Four particles with springs and a Gaussian core: the lowest level of each permutation symmetry

Four particles of equal mass move in the three-dimensional continuum at zero total momentum, with H = Σpᵢ²/2m + Σv(rᵢⱼ) over 6 pairs and v(r) = r² + 8 exp(−(r/0.5)²). Units are ħ = m = 1. Functions of their positions are sorted by Young diagrams, from the symmetric [4] to the antisymmetric [1,1,1,1]. Bound the bottom E of the spectrum for each diagram. Which orderings follow?

Bounds and ranges are rounded outwards (lower ends down, upper ends up). Gaps come from the printed numbers.

Pairs. At zero total momentum H is the sum over pairs of ap² + v with a = 2/4 (Hall–Post), so an even pair is above that operator's lowest even level, and an odd pair above its lowest odd one. These are at least 2.811 and 3.754. On average, even pairs outnumber odd ones by the diagram's content, Σ(column − row).
Stars. H is also half the sum, over each choice of a central particle, of the others moving independently around it in ap² + v with a = 1/3 (Lévy-Leblond). They must fill its levels as if each column of the diagram were one kind of fermion. Let Fₙ be the sum of the lowest n states; labels such as 1p count the levels within a partial wave. A column of length n then contributes [(4 − n)Fₙ + nFₙ₋₁]/2. The lowest states are at or above 2.504 (1s) and 3.176 (1p ×3).
diagram | content | even, odd pairs | pairs: E ≥
[4] | 6 | 6, 0 | 16.86
[3,1] | 2 | 4, 2 | 18.75
[2,2] | 0 | 3, 3 | 19.69
[2,1,1] | −2 | 2, 4 | 20.63
[1,1,1,1] | −6 | 0, 6 | 22.52
Stars beat pairs for none of these; for [1,1,1,1] they give 2 F₃ ≥ 17.71.

Upper bounds come from one determinant for each column, a product that has exactly that symmetry because the columns fill nested sets of oscillator orbitals, the lowest being exp(−r²/2s), filled in the order x, y, z, xx, xy, xz, yy, …. With Q quanta, their internal kinetic energy is (Q + 4.5)/2s, and their potential energy is a sum of Talmi integrals Iₖ, the means of v in the densities r²ᵏ exp(−r²/2s). As v is convex in r², any tangent α + λr² lies below it, and that solvable problem bounds E from the same side (envelope theory). The gap to the best lower bound is relative to the trial state's kinetic energy.
diagram | Q | ⟨V⟩ | s | E ≤ | envelope: E ≥ | gap
[4] | 0 | 6I₀ | 0.518 | 17.79 | 13.21 | 21%
[3,1] | 1 | 4I₀ + 2I₁ | 0.466 | 19.60 | 15.77 | 14%
[2,2] | 2 | (11/4)I₀ + (5/2)I₁ + (3/4)I₂ | 0.432 | 21.61 | 18.47 | 26%
[2,1,1] | 2 | 2I₀ + 4I₁ | 0.427 | 21.22 | 18.47 | 7.8%
[1,1,1,1] | 3 | 6I₁ | 0.399 | 22.71 | 21.25 | 2.0%

What follows. The bounds order 9 of the 10 pairs of diagrams, through chains of these steps: [4] is below [3,1]; [3,1] is below [2,2] and [2,1,1]; [2,2] and [2,1,1] are below [1,1,1,1]. The step from [4] to [3,1] costs between 0.9 and 2.8.